Raising a lower bound a few operators at a time: 5 electrons in 5 orbitals of the radical B1[CH]C1 with its C2–C3 bond stretched to 1.90 Å

The radical C₂H₄B (SMILES B1[CH]C1, with its heavy atoms numbered from the left), with its C2–C3 bond stretched from 1.47 to 1.90 Å. Bond lengths in Å: B–C2 1.42; B–C3 1.56; C3–H6 1.08. We keep 5 electrons in 5 localized ROHF/cc-pVDZ orbitals of the doublet, and freeze the other 16. Filled in the mean field: 1 = σ(C3–H6), 2 = σ(B–C2–C3). Half filled: 3 = p(C2). Empty: 4 = σ*(C2–C3), 5 = σ*(C3–H6).

Let a_p and b_p remove an up and a down electron from orbital p, and E_pq = a_p†a_q + b_p†b_q. Then H = Σ h_pq E_pq + ½ Σ (pq|rs) (E_pq E_rs − δ_qr E_ps) is defined by these rounded integrals, with h_pq = h_qp and (pq|rs) = (qp|rs) = (rs|pq). Any others are set to zero. That can drop small repulsion integrals, apart from their mean field, which we add to h. With that and the rounding, this H is only a model of the active space. Energies are in millihartree.
h11 = −2330, h22 = −2102, h33 = −1660, h44 = −1707, h55 = −1411, h12 = −99, h13 = −4, h14 = 68, h15 = −153, h23 = −73, h24 = 85, h25 = −22, h34 = 54, h35 = −15, h45 = 23
(11|11) = 695, (11|22) = 346, (11|33) = 265, (11|44) = 395, (11|55) = 641, (22|22) = 504, (22|33) = 399, (22|44) = 480, (22|55) = 341, (33|33) = 472, (33|44) = 408, (33|55) = 258, (44|44) = 521, (44|55) = 391, (55|55) = 645
(12|12) = 15, (13|13) = 11, (14|14) = 22, (15|15) = 152, (23|23) = 30, (24|24) = 125, (25|25) = 10, (34|34) = 33, (35|35) = 5, (45|45) = 19
(11|12) = 18, (11|13) = −39, (11|14) = −16, (11|15) = 9, (11|23) = 47, (11|24) = −99, (11|25) = 8, (11|34) = −40, (11|35) = 12, (11|45) = −10, (22|12) = 14, (22|13) = 16, (22|14) = −22, (22|15) = 63, (22|23) = 6, (22|24) = 17, (22|25) = 6, (22|34) = −5, (22|45) = −9, (33|12) = 6, (33|13) = 18, (33|14) = −9, (33|15) = 28, (33|23) = −20, (33|24) = 79, (33|25) = 4, (33|34) = 37, (33|35) = −10, (33|45) = −5, (44|12) = 16, (44|13) = 8, (44|14) = −19, (44|15) = 84, (44|23) = 23, (44|24) = −2, (44|25) = 6, (44|35) = −4, (44|45) = −7, (55|12) = 12, (55|13) = −36, (55|14) = −11, (55|15) = −5, (55|23) = 44, (55|24) = −102, (55|25) = 4, (55|34) = −41, (55|35) = 13, (55|45) = −5
(12|13) = 7, (12|14) = −17, (12|15) = 3, (12|23) = 7, (12|24) = −5, (12|25) = 10, (12|34) = 2, (12|35) = 4, (12|45) = −13, (13|14) = −8, (13|15) = 6, (13|23) = −4, (13|24) = 13, (13|25) = 4, (13|34) = 7, (13|45) = −6, (14|15) = −6, (14|23) = −2, (14|24) = 5, (14|25) = −12, (14|35) = −5, (14|45) = 18, (15|23) = 10, (15|24) = −39, (15|34) = −15, (15|35) = −15, (23|24) = −29, (23|25) = 3, (23|34) = 2, (23|35) = 2, (23|45) = −3, (24|34) = 40, (24|35) = −5, (25|35) = 4, (25|45) = −13, (34|35) = −2, (34|45) = −3, (35|45) = −5

E₀ is the lowest energy of this finite-basis H for 5 electrons with total spin 1/2. ⟨H⟩ is linear in the moments γ_pq = ⟨E_pq⟩ and Γ(pq|rs) = ⟨E_pq E_rs⟩ − δ_qr γ_ps, the spin-free one- and two-electron reduced density matrices (RDMs). As H is real, we can take the state to be real, with γ_pq = γ_qp and Γ(pq|rs) = Γ(rs|pq) = Γ(qp|sr). Minimizing ⟨H⟩ over all values of the moments that meet a chosen set of necessary conditions is a semidefinite program, and gives a lower bound (the variational 2-RDM method, or bootstrap).

Our operators are the excitations E_pq, the triplet excitations M_pq = √6 b_p†a_q, the singlet pairs S_pq = b_q a_p + b_p a_q, the triplet pairs T_pq = √6 a_q a_p, the hole pairs S† and T†, and c_p = √2 a_p and c†. The square roots only clear fractions. Averaging a state over all directions of its spin leaves γ and Γ unchanged, so we always do so, for trial states too. Then γ and Γ determine the averages of our operators' products. Normal ordering gives
⟨E_pq†E_rs⟩ = δ_pr γ_qs + Γ(qp|rs)
⟨M_pq†M_rs⟩ = 3δ_pr γ_qs − Γ(qp|rs) − 2Γ(qs|rp)
⟨S_pq†S_rs⟩ = Γ(pr|qs) + Γ(ps|qr)
⟨T_pq†T_rs⟩ = Γ(pr|qs) − Γ(ps|qr)
For holes, add 2δ_pq w_rs + 2δ_rs w_pq − δ_ps w_rq − δ_rq w_ps to each Γ(pq|rs), where w = δ − γ.

The N-representability conditions that we impose are:
- Sum rules, two for the number of electrons and one for the total spin: Σ γ_pp = 5, Σ_r Γ(pq|rr) = 4γ_pq and Σ Γ(pq|qp) = −4.
- Box bounds: 0 ≤ γ_pp ≤ 2, 0 ≤ Γ(pp|qq) ≤ 4, and any other γ is within ±1 and Γ within ±2.
- ⟨A†A⟩ ≥ 0 for each single operator A above.
- The square O†O has ⟨O†O⟩ ≥ 0 for every real combination O of the operators in a chosen basis, so that their moment matrix ⟨A†B⟩ is positive semidefinite. It has a block for each type of operator, and the constant 1 counts as type E. Complete blocks give the P (S, T), Q (S†, T†) and G (E, M) conditions.

This H is small enough to diagonalize, so we do that first. To make a trial state, we take the main kets of the exact lowest state, and optimize and round their amplitudes. This trial state, which we don't normalize, gives an upper bound. In its kets, pq creates the singlet pair a_p†b_q† + a_q†b_p†, pp creates a_p†b_p†, and a lone p creates a_p†.
ψ = 200|11 22 3⟩ − 25|11 44 3⟩ − 17|22 55 3⟩ + 11|11 44 2⟩ − 8|11 33 4⟩ − 4|11 33 2⟩ − 3|12 45 3⟩ + 2|11 34 2⟩ + 2|15 24 3⟩ − 2|22 44 3⟩ − 2|22 45 1⟩ − 2|22 55 1⟩ + 2|24 33 1⟩ + 2|44 55 3⟩ − |12 33 5⟩ − |44 55 2⟩
Its energy is U ≈ −6719.004, and its correlation energy, counted from its first ket, is 35. The orbitals hold 1.98, 1.96, 1.00, 0.04 and 0.02 electrons. By the gap we mean U minus the lower bound, and by a gain or loss a rise or fall of the lower bound. We also solve with complete blocks beforehand, and use that bound and E₀ to judge our progress and decide when to stop.

We start from 10 operators, and add 28 by a quick search that, after each solve, takes the candidate with the highest estimated gain per operator. That gives this basis:
Complete blocks: S, T†
Block S†: all but S24†, S25†, S34†, S35†, S45† and S55†
Block T: T25, T45
Block c†: c1†, c2†
The bound is then −6968.3.

At each step we look for single operators or small groups that would rule out the current minimizer, and shortlist them, mainly by cheap estimates that use ψ. We try each candidate by solving again, and keep the one that raises the bound most per operator. Those that we show or work through are picked afterwards: the winner, and a sample that favours large gains and violations. Choices are made before rounding, and ties or very near ties are broken arbitrarily. Gains, losses and computed bounds follow from the rounded gaps, so a very small gain or loss shows as zero. Moments, matrix entries, weights and other diagnostics are each rounded from unrounded values, so they can disagree in the last digits, or show as zero when small. Numbers are computed in floating point unless they are called proved. Proved bounds are rounded outwards, and the windows between them come from the printed numbers, as do percentages. By the minimizer we mean the optimal moments, taken near their analytic centre if they aren't unique.

The dual solution is a certificate: it writes ⟨H⟩ as the bound plus nonnegative terms, such as weighted squares. A term's slack is its value in ψ, so the slacks add up to the gap and show where the bound, or ψ, falls short. In a tight certificate, an operator's square can therefore have a large weight only if the operator nearly annihilates ψ. A certificate's split into squares isn't unique, so squares that we quote in different places can come from different splits.

Step 1. The gap is 249.3. We try 22 candidates, and show 10.
Terms with most slack, taking at most one from each block: the square of T23† − 0.61 T34† + 0.46 T24† − 0.28 T12† + … with weight 53 has 67; the square of S55 + 0.47 S15 + 0.41 S11 − 0.29 S24 + … with weight 84 has 37.
(a) The minimizer has Γ(35|54) = −0.81 (0.00 in ψ; coefficient −10 in ⟨H⟩, counting every term with this moment), Γ(34|55) = 0.55 (0.00 in ψ; coefficient −82 in ⟨H⟩), Γ(33|55) = 0.18, Γ(35|53) = 0.18, Γ(44|55) = 0.27 and Γ(45|54) = −0.01. For O = T35 − 0.9 T45,
⟨O†O⟩ = [Γ(33|55) − Γ(35|53)] + 0.81[Γ(44|55) − Γ(45|54)] − 1.8[Γ(34|55) − Γ(35|54)] = 0.00 + 0.23 − 2.45 = −2.22, against 0.03 in ψ.
Adding T35 gains 21.1.
(b) The minimizer has Γ(24|55) = 0.26 (0.00 in ψ; coefficient −204 in ⟨H⟩) and Γ(25|34) = −0.44 (0.00 in ψ; coefficient 0 in ⟨H⟩). For A = T45, B = T25 and C = T23,
⟨A†A⟩ = Γ(44|55) − Γ(45|54) = 0.28
⟨A†B⟩ = Γ(24|55) − Γ(25|54) = 0.41, ⟨B†B⟩ = Γ(22|55) − Γ(25|52) = 0.59
⟨A†C⟩ = Γ(24|35) − Γ(25|34) = 0.84, ⟨B†C⟩ = Γ(22|35) − Γ(23|52) = 0.40, ⟨C†C⟩ = Γ(22|33) − Γ(23|32) = 2.74
So O = A − 0.5B − 0.2C has ⟨O†O⟩ = −0.13, against 0.13 in ψ.
Adding T23 gains 2.3.
(c) The minimizer has Γ(11|11) = 1.49 (1.98 in ψ) and Γ(15|15) = −0.48 (−0.17 in ψ; coefficient 152 in ⟨H⟩). For A = S11† and B = S55†,
⟨A†A⟩ = 4 − 4γ11 + 2Γ(11|11) = 0.00
⟨A†B⟩ = 2Γ(15|15) = −0.97, ⟨B†B⟩ = 4 − 4γ55 + 2Γ(55|55) = 3.35
So O = A + 0.3B has ⟨O†O⟩ = −0.28, against 0.18 in ψ.
Adding S55† gains 20.7.
Gains from other candidates: E11, E24 and E33 → 39.3; E15, E44 and E51 → 15.4; M34 and M55 → 7.9; S24† → 12.9; S34† → 11.6; T13 → 10.0; T14 → 16.0.
We keep T35, which takes a triplet pair from p(C2) and σ*(C3–H6). Since T35 takes an electron from the nearly empty σ*(C3–H6), it nearly annihilates ψ, and its square averages to only 0.024 there. The new certificate has T35 in the square of T35 + 0.96 T25 − 0.96 T45, with weight 11, and its cross terms with T35 supply −21 of the coefficient −82 of Γ(34|55) in ⟨H⟩.

In tables, O combines the new operators, and perhaps some already in the basis, so that its square has a negative average at the minimizer.

Step 2. The gap is 228.2. We try 22 candidates, and show 9.
Slack in each block or other part of the certificate, leaving out any that rounds to zero: single operators 2, S 88, S† 13, T 2, T† 123.
The off-diagonal moments that lower the minimizer's energy most, relative to ψ, are Γ(24|33) = −0.96 (−0.01 in ψ; coefficient 158 in ⟨H⟩), Γ(15|44) = −0.80 (0.00 in ψ; coefficient 168 in ⟨H⟩), Γ(15|15) = −0.47 (−0.17 in ψ; coefficient 152 in ⟨H⟩) and Γ(24|55) = 0.23 (0.00 in ψ; coefficient −204 in ⟨H⟩).
The minimizer has Γ(23|42) = 0.59 (0.00 in ψ; coefficient −58 in ⟨H⟩) and γ34 = −0.38 (0.00 in ψ; coefficient 108 in ⟨H⟩). For A = S23† and B = S24†,
⟨A†A⟩ = 2 − γ22 − γ33 + Γ(22|33) + Γ(23|32) = 0.02
⟨A†B⟩ = −γ34 + Γ(22|34) + Γ(23|42) = 0.50, ⟨B†B⟩ = 2 − γ22 − γ44 + Γ(22|44) + Γ(24|42) = 0.03
So O = A − B has ⟨O†O⟩ = −1.0, against 0.02 in ψ.
Adding S24† gains 27.9.
Other candidates:
add | O | ⟨O†O⟩ | in ψ | gain
E15, E44 | E15 + 0.9 E44 | −0.85 | 0.079 | 8.9
E24, E33, E34 | E24 + 0.7 E33 + 0.6 E34 | −1.2 | 0.53 | 31.9
M23, M24, M43 | M23 + 0.7 M24 − 0.5 M43 | −1.2 | 0.68 | 14.2
S25† | S11† − 0.9 S25† | −0.78 | 0.059 | 7.8
S45† | S11† + 0.9 S12† − 0.5 S45† | −0.57 | 0.45 | 7.2
T13 | T45 + 0.8 T35 + 0.5 T13 | −1.0 | 0.76 | 6.1
T14 | T45 − 0.9 T14 | −2.0 | 0.10 | 16.9
T23 | T35 + T45 − 0.3 T23 | −0.30 | 0.29 | 1.5
We keep S24†, which puts a singlet pair into σ(B–C2–C3) and σ*(C2–C3). Since S24† puts an electron into the nearly full σ(B–C2–C3), it nearly annihilates ψ, and its square averages to only 0.0049 there. The new certificate has S24† in the square of S24† + 0.34 S14† − 0.3 S33† − 0.3 S23† + …, with weight 72, and its cross terms with S24† supply −42 of the coefficient −58 of Γ(23|42) in ⟨H⟩.

Step 3. The gap is 200.3. We try 23 candidates, and show 10.
(a) The minimizer has Γ(11|11) = 1.37 (1.98 in ψ), Γ(12|15) = 0.23 (0.00 in ψ; coefficient 6 in ⟨H⟩), γ11 = 1.68, γ22 = 1.80, γ55 = 0.30, Γ(22|55) = 0.41 and Γ(25|52) = −0.20. For O = S11† − 0.9 S25†,
⟨O†O⟩ = [4 − 4γ11 + 2Γ(11|11)] + 0.81[2 − γ22 − γ55 + Γ(22|55) + Γ(25|52)] − 3.6Γ(12|15) = 0.02 + 0.09 − 0.83 = −0.72, against 0.059 in ψ.
Adding S25† gains 4.4.
(b) The minimizer has Γ(14|45) = 0.83 (0.00 in ψ; coefficient 36 in ⟨H⟩), γ44 = 0.19, Γ(14|41) = −0.19, Γ(14|43) = 0.41, Γ(34|43) = 0.11, Γ(34|45) = −0.10 and Γ(45|54) = −0.03. For O = E14 − 0.8 E54 − 0.4 E34,
⟨O†O⟩ = [γ44 + Γ(14|41)] + 0.64[γ44 + Γ(45|54)] + 0.16[γ44 + Γ(34|43)] − 1.6Γ(14|45) − 0.8Γ(14|43) + 0.64Γ(34|45) = 0.00 + 0.10 + 0.05 − 1.33 − 0.33 − 0.06 = −1.57, against 0.03 in ψ.
Adding E14, E34 and E54 gains 14.6.
(c) The minimizer has Γ(15|15) = −0.48 (−0.17 in ψ; coefficient 152 in ⟨H⟩), γ11 = 1.684 and Γ(55|55) = 0.17. For O = S11† + 0.3 S55†,
⟨O†O⟩ = [4 − 4γ11 + 2Γ(11|11)] + 0.09[4 − 4γ55 + 2Γ(55|55)] + 1.2Γ(15|15) = 0.00 + 0.28 − 0.58 = −0.30, against 0.18 in ψ.
Adding S55† gains 21.0.
Gains from other candidates: E11, E24 and E33 → 38.2; E14 and E54 → 11.5; E15, E33 and E44 → 11.0; M14 and M54 → 11.0; S34† → 10.4; T14 → 17.3; T34 → 2.5.
We keep S55†, which puts a singlet pair into σ*(C3–H6). To see why S11† and S55† go together, note that S11†|22 55 3⟩ = S55†|11 22 3⟩. These kets have amplitudes −17 and 200 in ψ, so they cancel in S11† + 0.085 S55†. Its square averages to 0.00046 in ψ, against 0.029 for S11† alone. The new certificate has S55† in the square of S11† − 0.22 S15† + 0.18 S55† − 0.14 S13† + …, with weight 111, and its cross terms with S55† supply 80 of the coefficient 152 of Γ(15|15) in ⟨H⟩.

Step 4. The gap is 179.3. We try 23 candidates, and show 6.
The minimizer has Γ(15|44) = −0.79 (0.00 in ψ; coefficient 168 in ⟨H⟩), γ44 = 0.21, Γ(11|44) = 0.28, Γ(14|41) = −0.21, Γ(14|45) = 0.76, Γ(44|55) = 0.30 and Γ(45|54) = 0.03. For O = M54 − 0.9 M14,
⟨O†O⟩ = [3γ44 − 2Γ(44|55) − Γ(45|54)] + 0.81[3γ44 − 2Γ(11|44) − Γ(14|41)] + 1.8[Γ(14|45) + 2Γ(15|44)] = 0.00 + 0.23 − 1.48 = −1.25, against 0.12 in ψ.
Adding M14 and M54 gains 10.0.
Other candidates:
add | O | ⟨O†O⟩ | in ψ | gain
E15, E44 | E15 + E44 | −0.94 | 0.093 | 8.0
S34† | S22† − 0.4 S34† + 0.2 S44† | −0.16 | 0.12 | 10.8
S35† | S11† − 0.9 S13† + 0.7 S35† | −0.77 | 0.52 | 6.7
T14 | T45 − 0.9 T14 | −2.1 | 0.10 | 14.8
T15 | T15 − 0.8 T35 | −0.69 | 0.014 | 14.4
We keep T14, which takes a triplet pair from σ(C3–H6) and σ*(C2–C3).

Step 5. The gap is 164.5. We try 22 candidates, and show 11.
Slack by part: single operators 3, S 57, S† 15, T 3, T† 87.
Terms with most slack: the square of T23† − 0.57 T34† − 0.25 T12† − 0.21 T14† + … with weight 55 has 59; the square of S34 + 0.4 S23 − 0.33 S45 + 0.27 S25 + … with weight 63 has 27.
(a) The minimizer has Γ(13|44) = −0.46 (0.00 in ψ; coefficient 16 in ⟨H⟩), Γ(14|43) = 0.46 (0.00 in ψ; coefficient 0 in ⟨H⟩), Γ(11|44) = 0.27, Γ(14|41) = −0.20, Γ(33|44) = 0.14 and Γ(34|43) = 0.14. For O = T34 + 0.8 T14,
⟨O†O⟩ = [Γ(33|44) − Γ(34|43)] + 0.64[Γ(11|44) − Γ(14|41)] + 1.6[Γ(13|44) − Γ(14|43)] = 0.00 + 0.30 − 1.47 = −1.17, against 0.13 in ψ.
Adding T34 gains 19.1.
(b) The minimizer has Γ(13|55) = 0.31 (0.00 in ψ; coefficient −72 in ⟨H⟩), Γ(15|53) = −0.26 (0.00 in ψ; coefficient −30 in ⟨H⟩), Γ(11|55) = 0.00, Γ(15|51) = 0.00, Γ(33|55) = 0.40 and Γ(35|53) = 0.08. For O = T15 − 0.8 T35,
⟨O†O⟩ = [Γ(11|55) − Γ(15|51)] + 0.64[Γ(33|55) − Γ(35|53)] − 1.6[Γ(13|55) − Γ(15|53)] = 0.00 + 0.20 − 0.91 = −0.71, against 0.014 in ψ.
Adding T15 gains 16.8.
(c) The minimizer has Γ(22|22) = 1.65 (1.96 in ψ) and Γ(23|24) = 0.26 (0.04 in ψ; coefficient −58 in ⟨H⟩). For A = S22†, B = S34† and C = S44†,
⟨A†A⟩ = 4 − 4γ22 + 2Γ(22|22) = 0.20
⟨A†B⟩ = 2Γ(23|24) = 0.51, ⟨B†B⟩ = 2 − γ33 − γ44 + Γ(33|44) + Γ(34|43) = 1.04
⟨A†C⟩ = 2Γ(24|24) = −0.81, ⟨B†C⟩ = −2γ34 + 2Γ(34|44) = −0.11, ⟨C†C⟩ = 4 − 4γ44 + 2Γ(44|44) = 3.38
So O = A − 0.4B + 0.2C has ⟨O†O⟩ = −0.21, against 0.12 in ψ.
Adding S34† gains 11.6.
Gains from other candidates: E11, E24 and E33 → 40.5; E14 and E32 → 2.2; E23, E44 and E55 → 5.7; M25 and M35 → 1.9; S25† → 5.1; S35† → 4.8; S45† → 3.5; T12 → 1.6.
We keep T34, which takes a triplet pair from p(C2) and σ*(C2–C3).

Step 6. The gap is 145.4. We try 23 candidates.
Off the diagonal, the energy is lowered most by Γ(24|33) = −0.73 (−0.01 in ψ; coefficient 158 in ⟨H⟩), Γ(24|55) = 0.28 (0.00 in ψ; coefficient −204 in ⟨H⟩), Γ(15|22) = −0.29 (0.00 in ψ; coefficient 126 in ⟨H⟩) and Γ(15|44) = −0.21 (0.00 in ψ; coefficient 168 in ⟨H⟩).
As a check, we then solve for each operator not yet in block S†, with these gains: S25† → 6.1; S34† → 11.2; S35† → 4.2; S45† → 5.3.
And for each not yet in block T: T12 → 2.7; T13 → 0.8; T15 → 6.6; T23 → 13.4; T24 → 8.7.
The best of these is also the best of our candidates. We keep T23, which takes a triplet pair from σ(B–C2–C3) and p(C2).

Step 7. The gap is 132.0. We try 22 candidates, and show 9.
(a) The minimizer has Γ(24|43) = −0.35 (0.01 in ψ; coefficient 80 in ⟨H⟩), Γ(23|44) = 0.33 (−0.01 in ψ; coefficient 46 in ⟨H⟩), Γ(22|44) = 0.00, Γ(24|42) = 0.00, Γ(33|44) = 0.25 and Γ(34|43) = −0.02. For O = T24 − 0.8 T34,
⟨O†O⟩ = [Γ(22|44) − Γ(24|42)] + 0.64[Γ(33|44) − Γ(34|43)] − 1.6[Γ(23|44) − Γ(24|43)] = 0.00 + 0.17 − 1.09 = −0.92, against 0.078 in ψ.
Adding T24 gains 10.2.
(b) The minimizer has Γ(24|33) = −0.51 (−0.01 in ψ; coefficient 158 in ⟨H⟩) and Γ(15|24) = 0.67 (0.07 in ψ; coefficient −78 in ⟨H⟩). For A = E24, B = E33, C = E11 and D = E51,
⟨A†A⟩ = γ44 + Γ(24|42) = 0.26
⟨A†B⟩ = Γ(24|33) = −0.51, ⟨B†B⟩ = γ33 + Γ(33|33) = 1.08
⟨A†C⟩ = Γ(11|24) = 0.21, ⟨B†C⟩ = Γ(11|33) = 1.80, ⟨C†C⟩ = γ11 + Γ(11|11) = 3.23
⟨A†D⟩ = Γ(15|24) = 0.67, ⟨B†D⟩ = Γ(15|33) = 0.43, ⟨C†D⟩ = Γ(11|15) = −0.03, ⟨D†D⟩ = γ11 + Γ(15|51) = 1.73
So O = A + 0.9B − 0.5C − 0.5D has ⟨O†O⟩ = −1.4, against 0.49 in ψ.
Adding E11, E24, E33 and E51 gains 47.7.
Gains from other candidates: E24, E31, E34 and E51 → 5.3; E24, E34 and E51 → 2.9; M12, M13, M14 and M54 → 3.1; M21, M25, M31 and M45 → 3.3; M21, M25 and M45 → 3.3; S34† → 11.1; T15 → 6.2.
We keep E11, E24, E33 and E51. Note that E33|11 22 3⟩ = 0.5 E11|11 22 3⟩. So this ket of ψ is annihilated by E33 − 0.5 E11. Its square averages to 0.013 in ψ, against 1.0 for E33 alone. The new certificate has E11 in the square of E24 + 0.95 E33 − 0.45 E11 − 0.22 E51, with weight 76, and its cross terms with E11 supply −69 of the coefficient −198 of Γ(11|24) in ⟨H⟩.

Step 8. The gap is 84.3. We try 37 candidates, and show 6.
Terms with most slack: the square of S34 − 0.7 S44 − 0.41 S22 − 0.36 S45 + … with weight 39 has 20; the square of T12† − 0.64 T23† + 0.55 T13† − 0.37 T14† + … with weight 35 has 10.
Off the diagonal, the energy is lowered most by Γ(24|24) = −0.55 (−0.24 in ψ; coefficient 125 in ⟨H⟩), Γ(24|43) = −0.35 (0.01 in ψ; coefficient 80 in ⟨H⟩), Γ(24|33) = −0.18 (−0.01 in ψ; coefficient 158 in ⟨H⟩) and Γ(23|55) = −0.24 (0.00 in ψ; coefficient 88 in ⟨H⟩).
add | O | ⟨O†O⟩ | in ψ | gain
E15, E34, E42 | E24 + 0.7 E34 + 0.4 E42 − 0.3 E15 | −0.52 | 0.14 | 37.8
E34 | E24 + E34 − 0.3 E51 | −0.52 | 0.20 | 16.2
E42 | E24 + 0.3 E42 + 0.2 E33 − 0.2 E51 | −0.11 | 0.16 | 13.6
M23, M44 | M44 − 0.6 M23 | −0.34 | 0.032 | 5.7
S25† | S12† + S25† | −0.32 | 0.042 | 3.6
T24 | T24 − 0.9 T34 | −0.95 | 0.091 | 9.8
We keep E34, which moves an electron from σ*(C2–C3) to p(C2). The new certificate has E34 in the square of E24 + 0.91 E33 − 0.44 E11 + 0.33 E34 + …, with weight 102, and its cross terms with E34 supply 67 of the coefficient 80 of Γ(24|43) in ⟨H⟩.

Step 9. The gap is 68.1. We try 35 candidates, and show 11.
(a) The minimizer has Γ(24|33) = −0.12 (−0.01 in ψ; coefficient 158 in ⟨H⟩) and Γ(24|24) = −0.49 (−0.24 in ψ; coefficient 125 in ⟨H⟩). For A = E24, B = E33, C = E11 and D = E42,
⟨A†A⟩ = γ44 + Γ(24|42) = 0.138
⟨A†B⟩ = Γ(24|33) = −0.125, ⟨B†B⟩ = γ33 + Γ(33|33) = 1.06
⟨A†C⟩ = Γ(11|24) = −0.05, ⟨B†C⟩ = Γ(11|33) = 1.86, ⟨C†C⟩ = γ11 + Γ(11|11) = 3.78
⟨A†D⟩ = Γ(24|24) = −0.49, ⟨B†D⟩ = Γ(24|33) = −0.12, ⟨C†D⟩ = Γ(11|24) = −0.05, ⟨D†D⟩ = γ22 + Γ(24|42) = 1.84
So O = A + 0.6B − 0.3C + 0.3D has ⟨O†O⟩ = −0.092, against 0.074 in ψ.
Adding E42 gains 13.9.
(b) The minimizer has Γ(23|24) = 0.33 (0.04 in ψ; coefficient −58 in ⟨H⟩) and Γ(22|22) = 1.85 (1.96 in ψ). For A = S22†, B = S34† and C = S44†,
⟨A†A⟩ = 4 − 4γ22 + 2Γ(22|22) = 0.27
⟨A†B⟩ = 2Γ(23|24) = 0.67, ⟨B†B⟩ = 2 − γ33 − γ44 + Γ(33|44) + Γ(34|43) = 1.01
⟨A†C⟩ = 2Γ(24|24) = −0.98, ⟨B†C⟩ = −2γ34 + 2Γ(34|44) = −0.23, ⟨C†C⟩ = 4 − 4γ44 + 2Γ(44|44) = 3.70
So O = A − 0.5B + 0.2C has ⟨O†O⟩ = −0.35, against 0.20 in ψ.
Adding S34† gains 7.5.
Gains from other candidates: E14 → 0.4; E15 → 5.4; E15, E23 and E42 → 29.4; E15 and E42 → 21.6; E23 → 1.4; M15, M22 and M35 → 2.0; S45† → 0.3; T12 → 2.8; T15 → 4.9.
We keep E42, which moves an electron from σ(B–C2–C3) to σ*(C2–C3). Note that E24|11 44 3⟩ = E42|11 22 3⟩. These kets have amplitudes −25 and 200 in ψ, so they cancel in E24 + 0.12 E42. Its square averages to 0.0075 in ψ, against 0.038 for E24 alone. The new certificate has E42 in the square of E24 + 0.75 E33 − 0.36 E11 + 0.21 E42 + …, with weight 124, and its cross terms with E42 supply 51 of the coefficient 125 of Γ(24|24) in ⟨H⟩.

Step 10. The gap is 54.2. We try 33 candidates, and show 8.
(a) The minimizer has Γ(15|22) = −0.17 (0.00 in ψ; coefficient 126 in ⟨H⟩), Γ(12|25) = −0.13 (0.00 in ψ; coefficient 20 in ⟨H⟩), γ11 = 1.94, γ15 = 0.01, γ55 = 0.06, Γ(11|22) = 3.80, Γ(12|21) = −1.91, Γ(22|55) = 0.06 and Γ(25|52) = −0.01. For O = M25 − 0.9 M21,
⟨O†O⟩ = [3γ55 − 2Γ(22|55) − Γ(25|52)] + 0.81[3γ11 − 2Γ(11|22) − Γ(12|21)] − 1.8[3γ15 − Γ(12|25) − 2Γ(15|22)] = 0.07 + 0.11 − 0.90 = −0.72, against 0.10 in ψ.
Adding M21 and M25 gains 2.5.
(b) The minimizer has Γ(13|55) = 0.09 (0.00 in ψ; coefficient −72 in ⟨H⟩), Γ(15|53) = −0.09 (0.00 in ψ; coefficient −30 in ⟨H⟩), Γ(11|55) = 0.00, Γ(15|51) = 0.00, Γ(33|55) = 0.08 and Γ(35|53) = −0.06. For O = T15 − 0.7 T35,
⟨O†O⟩ = [Γ(11|55) − Γ(15|51)] + 0.49[Γ(33|55) − Γ(35|53)] − 1.4[Γ(13|55) − Γ(15|53)] = 0.000 + 0.069 − 0.252 = −0.183, against 0.010 in ψ.
Adding T15 gains 2.1.
(c) The minimizer has Γ(15|33) = 0.17 (0.00 in ψ; coefficient 56 in ⟨H⟩). For A = E15, B = E33, C = E11 and D = E51,
⟨A†A⟩ = γ55 + Γ(15|51) = 0.06
⟨A†B⟩ = Γ(15|33) = 0.17, ⟨B†B⟩ = γ33 + Γ(33|33) = 1.00
⟨A†C⟩ = γ15 + Γ(11|15) = 0.02, ⟨B†C⟩ = Γ(11|33) = 1.93, ⟨C†C⟩ = γ11 + Γ(11|11) = 3.86
⟨A†D⟩ = Γ(15|15) = −0.29, ⟨B†D⟩ = Γ(15|33) = 0.17, ⟨C†D⟩ = Γ(11|15) = 0.01, ⟨D†D⟩ = γ11 + Γ(15|51) = 1.94
So O = A − 0.9B + 0.4C + 0.2D has ⟨O†O⟩ = −0.29, against 0.050 in ψ.
Adding E15 gains 7.7.
Gains from other candidates: E23 → 6.0; E55 → 2.7; S34† → 8.3; S35† → 0.4; T12 → 1.3.
We keep S34†, which puts a singlet pair into p(C2) and σ*(C2–C3).

Step 11. The gap is 45.9. We try 32 candidates, and show 10.
Slack by part: single operators 1.3, E 7.7, S 16.3, S† 6.6, T 4.8, T† 9.2.
(a) The minimizer has Γ(13|55) = 0.11 (0.00 in ψ; coefficient −72 in ⟨H⟩), Γ(15|53) = −0.11 (0.00 in ψ; coefficient −30 in ⟨H⟩), Γ(11|55) = 0.00, Γ(15|51) = 0.00, Γ(33|55) = 0.08 and Γ(35|53) = −0.05. For O = T15 − 0.7 T35,
⟨O†O⟩ = [Γ(11|55) − Γ(15|51)] + 0.49[Γ(33|55) − Γ(35|53)] − 1.4[Γ(13|55) − Γ(15|53)] = 0.00 + 0.06 − 0.31 = −0.25, against 0.010 in ψ.
Adding T15 gains 4.3.
(b) The minimizer has Γ(15|33) = 0.19 (0.00 in ψ; coefficient 56 in ⟨H⟩). For A = E15, B = E33, C = E11 and D = E51,
⟨A†A⟩ = γ55 + Γ(15|51) = 0.05
⟨A†B⟩ = Γ(15|33) = 0.19, ⟨B†B⟩ = γ33 + Γ(33|33) = 1.04
⟨A†C⟩ = γ15 + Γ(11|15) = 0.03, ⟨B†C⟩ = Γ(11|33) = 1.94, ⟨C†C⟩ = γ11 + Γ(11|11) = 3.90
⟨A†D⟩ = Γ(15|15) = −0.29, ⟨B†D⟩ = Γ(15|33) = 0.19, ⟨C†D⟩ = Γ(11|15) = 0.01, ⟨D†D⟩ = γ11 + Γ(15|51) = 1.95
So O = A − 0.8B + 0.4C + 0.2D has ⟨O†O⟩ = −0.28, against 0.038 in ψ.
Adding E15 gains 7.8.
(c) The minimizer has Γ(12|25) = −0.16 (0.00 in ψ; coefficient 20 in ⟨H⟩) and Γ(15|22) = −0.14 (0.00 in ψ; coefficient 126 in ⟨H⟩). For A = S12† and B = S25†,
⟨A†A⟩ = 2 − γ11 − γ22 + Γ(11|22) + Γ(12|21) = 0.03
⟨A†B⟩ = −γ15 + Γ(12|25) + Γ(15|22) = −0.31, ⟨B†B⟩ = 2 − γ22 − γ55 + Γ(22|55) + Γ(25|52) = 0.10
So O = A + 0.9B has ⟨O†O⟩ = −0.45, against 0.035 in ψ.
Adding S25† gains 4.0.
Gains from other candidates: E12 → 0.3; E23 → 3.0; E31 → 3.2; E32 → 1.8; E55 → 1.5; M15, M22 and M35 → 3.3; T24 → 0.7.
We keep E15, which moves an electron from σ*(C3–H6) to σ(C3–H6). The new certificate has E15 in the square of E24 + 0.71 E33 + 0.41 E34 − 0.28 E15 + …, with weight 117, and its cross terms with E15 supply −65 of the coefficient −78 of Γ(15|42) in ⟨H⟩.

Step 12. The gap is 38.1. We try 33 candidates, and show 14.
Terms with most slack: the square of T12† + 0.4 T24† + 0.28 T13† − 0.24 T23† + … with weight 33 has 6; the square of E24 + 0.71 E33 + 0.4 E34 − 0.36 E11 + … with weight 126 has 5; the square of S45 − 0.65 S35 − 0.53 S25 − 0.31 S55 + … with weight 50 has 5.
(a) The minimizer has Γ(13|24) = −0.33 (−0.02 in ψ; coefficient 26 in ⟨H⟩), Γ(13|55) = 0.10 (0.00 in ψ; coefficient −72 in ⟨H⟩), γ22 = 1.91, γ33 = 1.01, γ55 = 0.05, Γ(13|31) = −0.99, Γ(24|42) = 0.00, Γ(24|55) = 0.03 and Γ(55|55) = 0.04. For O = E13 − 0.5 E55 + 0.2 E42,
⟨O†O⟩ = [γ33 + Γ(13|31)] + 0.25[γ55 + Γ(55|55)] + 0.04[γ22 + Γ(24|42)] − Γ(13|55) + 0.4Γ(13|24) − 0.2Γ(24|55) = 0.020 + 0.023 + 0.076 − 0.100 − 0.132 − 0.006 = −0.119, against 0.085 in ψ.
Adding E13 and E55 gains 10.3, and separately they gain 2.2 and 4.1.
(b) The minimizer has Γ(15|23) = −0.25 (0.00 in ψ; coefficient 20 in ⟨H⟩) and Γ(11|22) = 3.80 (3.89 in ψ). For A = S12†, B = S22† and C = S35†,
⟨A†A⟩ = 2 − γ11 − γ22 + Γ(11|22) + Γ(12|21) = 0.03
⟨A†B⟩ = −2γ12 + 2Γ(12|22) = −0.05, ⟨B†B⟩ = 4 − 4γ22 + 2Γ(22|22) = 0.18
⟨A†C⟩ = Γ(13|25) + Γ(15|23) = −0.27, ⟨B†C⟩ = 2Γ(23|25) = −0.17, ⟨C†C⟩ = 2 − γ33 − γ55 + Γ(33|55) + Γ(35|53) = 1.00
So O = A + 0.4B + 0.3C has ⟨O†O⟩ = −0.094, against 0.10 in ψ.
Adding S35† gains 1.4.
(c) The minimizer has Γ(15|32) = −0.076 (0.00 in ψ; coefficient 20 in ⟨H⟩), γ33 = 1.011, γ55 = 0.050, Γ(15|51) = 0.001 and Γ(23|32) = −0.951. For O = E15 + 0.9 E23,
⟨O†O⟩ = [γ55 + Γ(15|51)] + 0.81[γ33 + Γ(23|32)] + 1.8Γ(15|32) = 0.051 + 0.049 − 0.137 = −0.037, against 0.036 in ψ.
Adding E23 gains 4.4.
Gains from other candidates: E13 → 2.2; E13, E31 and E55 → 12.4; E13, E44 and E55 → 11.4; E25 → 0.2; E44 → 0.3; E53 → 0.3; E54 → 0.1; E55 → 4.1; M35 and M44 → 0.8; S25† → 0.7; T15 → 3.0.
We keep E13 and E55. The sum E11 + E55 counts the electrons in σ(C3–H6) and σ*(C3–H6) together, and that number fluctuates much less than its parts: its variance is 0.00068 in ψ, against 0.031 for E55 alone. The new certificate has E55 in the square of E24 + 0.8 E33 − 0.62 E55 + 0.52 E13 − 0.41 E11 + …, with weight 82, and its cross terms with E55 supply −53 of the coefficient −72 of Γ(13|55) in ⟨H⟩.

Step 13. The gap is 27.81. We try 29 candidates, and show 8.
Slack by part: single operators 1.5, E 4.9, S 10.4, S† 3.6, T 2.1, T† 5.3.
Off the diagonal, the energy is lowered most by Γ(15|15) = −0.25 (−0.17 in ψ; coefficient 152 in ⟨H⟩), Γ(11|34) = 0.10 (−0.01 in ψ; coefficient −80 in ⟨H⟩), Γ(15|34) = 0.20 (0.01 in ψ; coefficient −30 in ⟨H⟩) and γ23 = 0.05 (0.01 in ψ; coefficient −146 in ⟨H⟩).
add | O | ⟨O†O⟩ | in ψ | gain
E21 | E15 + 0.7 E21 + 0.1 E51 | −0.018 | 0.023 | 0.05
E23 | E23 + 0.9 E15 + 0.2 E51 | −0.20 | 0.054 | 4.46
E31 | E24 + 0.4 E15 + 0.2 E31 + 0.1 E42 | −0.033 | 0.037 | 2.14
E32 | E15 + 0.3 E32 + 0.1 E51 | −0.068 | 0.089 | 2.82
M21, M35 | M35 − 0.8 M21 | −0.15 | 0.10 | 0.24
S35† | S12† + 0.2 S35† | −0.034 | 0.039 | 1.27
T13 | T45 + 0.1 T13 − 0.1 T23 | −0.025 | 0.060 | 0.54
T24 | T24 − 0.9 T45 | −0.21 | 0.013 | 0.46
We keep E23, which moves an electron from p(C2) to σ(B–C2–C3). The new certificate has E23 in the square of E23 − 0.96 E24 − 0.87 E34 − 0.75 E13 + …, with weight 32.

Step 14. The gap is 23.35. We try 29 candidates, and show 9.
Terms with most slack: the square of E24 + 0.79 E33 − 0.77 E15 − 0.6 E23 + … with weight 69 has 3.2; the square of S45 − 0.48 S35 − 0.33 S25 + 0.21 S14 + … with weight 64 has 3.2.
add | O | ⟨O†O⟩ | in ψ | gain
E41 | E23 − 0.3 E13 − 0.1 E41 − 0.1 E42 | −0.0090 | 0.049 | 0.43
E43 | E15 − 0.8 E13 − 0.3 E43 | −0.068 | 0.11 | 3.09
E54 | E24 − 0.9 E54 | −0.082 | 0.072 | 0.83
M11, M44 | M44 − 0.8 M11 | −0.036 | 0.014 | 0.51
M44, M55 | M44 + M55 | −0.12 | 0.008 | 0.84
S45† | S12† − 0.1 S45† | −0.036 | 0.0073 | 1.77
T13 | T45 + 0.1 T13 − 0.1 T23 | −0.035 | 0.060 | 0.74
T15 | T15 + 0.8 T45 | −0.090 | 0.0028 | 0.64
T24 | T24 − T45 | −0.36 | 0.013 | 0.71
We keep E43, which moves an electron from p(C2) to σ*(C2–C3).

Step 15. The gap is 20.26. We try 27 candidates.
Off the diagonal, the energy is lowered most by Γ(15|15) = −0.23 (−0.17 in ψ; coefficient 152 in ⟨H⟩), Γ(13|24) = −0.21 (−0.02 in ψ; coefficient 26 in ⟨H⟩), γ23 = 0.043 (0.013 in ψ; coefficient −146 in ⟨H⟩) and Γ(14|25) = 0.17 (0.01 in ψ; coefficient −24 in ⟨H⟩).
As a check, we then solve for each operator not yet in block E, with these gains: the constant → 1.07; E12 → 1.33; E14 → 0.60; E21 → 0.11; E22 → 0.22; E25 → 0.58; E31 → 2.68; E32 → 1.44; E35 → 0.71; E41 → 0.54; E44 → 0.47; E45 → 0.48; E52 → 0.05; E53 → 0.82; E54 → 0.27.
And for each not yet in block S†: S25† → 0.26; S35† → 1.67; S45† → 1.61.
And for each not yet in block T: T12 → 0.05; T13 → 0.00; T15 → 0.81; T24 → 0.34.
The best of these is also the best of our candidates. We keep E31, which moves an electron from σ(C3–H6) to p(C2).

Step 16. The gap is 17.58. We try 26 candidates, and show 7.
add | O | ⟨O†O⟩ | in ψ | gain
E21, E25, E44 | E25 + 0.5 E21 + 0.5 E44 | −0.10 | 0.030 | 1.72
E25 | E25 − 0.9 E33 + 0.4 E11 | −0.13 | 0.021 | 0.73
E32 | E15 + 0.2 E32 + 0.1 E51 | −0.024 | 0.041 | 1.83
E45 | E23 − 0.7 E15 + 0.7 E45 − 0.4 E13 | −0.026 | 0.035 | 0.53
M44, M55 | M44 + M55 | −0.12 | 0.008 | 0.85
S45† | S12† − 0.1 S45† | −0.032 | 0.0073 | 1.60
T24 | T24 − 0.9 T45 | −0.29 | 0.013 | 0.52
We keep E32, which moves an electron from σ(B–C2–C3) to p(C2).

Steps 17 to 22, showing only what we keep:
step | gap | add | O | ⟨O†O⟩ | in ψ | gain
17 | 15.75 | S45† | S12† − 0.1 S45† | −0.033 | 0.0073 | 1.74
18 | 14.01 | E25 | E25 − 0.9 E33 + 0.4 E11 | −0.12 | 0.021 | 1.59
19 | 12.42 | E35 | E35 − 0.7 E24 − 0.2 E42 | −0.050 | 0.037 | 0.92
20 | 11.50 | S35† | S22† + 0.2 S35† + 0.14 S44† − 0.1 S34† | −0.020 | 0.041 | 0.60
21 | 10.90 | E12 | E15 + 0.9 E12 + 0.7 E34 + 0.1 E51 | −0.013 | 0.025 | 0.49
22 | 10.41 | E53 | E24 + 0.4 E15 + 0.12 E42 − 0.1 E53 − 0.06 E32 + 0.05 E31 | −0.0047 | 0.014 | 0.39

With 26 operators added, the bound is −6729.02 and the gap is 10.02. We stop here to keep the program small.

Gains from completing one block: E → 1.84; M → 3.23; S† → 0.21; T → 0.23.
Completing every block, which gives all of P, Q and G, would leave a gap of 3.69. Adding the T1 and T2 conditions as well, ⟨O†O + OO†⟩ ≥ 0 for every cubic O, would leave 0.653.

The sum-of-squares certificate for the conditions that we chose, rounded to rational numbers and verified in exact arithmetic, proves E₀ ≥ −6729.03. These are some of its main squares:
weight | operator | slack
311 | E15 − 0.11 E24 − 0.11 E33 + 0.11 E51 + … | 0.4
187 | E24 + 0.41 E33 − 0.29 E55 − 0.2 E11 + … | 0.5
115 | S11† − 0.31 S15† − 0.15 S13† + 0.12 S12† + … | 0.5
75 | S44 + 0.14 S22 + 0.13 S23 + 0.11 S55 + … | 0.2
71 | S55 − 0.2 S24 + 0.1 S11 − 0.1 S35 + … | 0.2
47 | S22† + 0.38 S24† + 0.21 S12† − 0.16 S23† + … | 0.3
Note that E15|22 55 3⟩ = E51|11 22 3⟩. These kets have amplitudes −17 and 200 in ψ, so they cancel in E15 + 0.085 E51. Its square averages to 0.0026 in ψ, against 0.017 for E15 alone.

With the trial state, we have proved −6729.03 ≤ E₀ ≤ −6719.00, a window of 10.03, or 29% of ψ's correlation energy. Our earlier diagonalization gave E₀ ≈ −6719.47, so the lower bound is off by 9.56 and the upper by 0.47.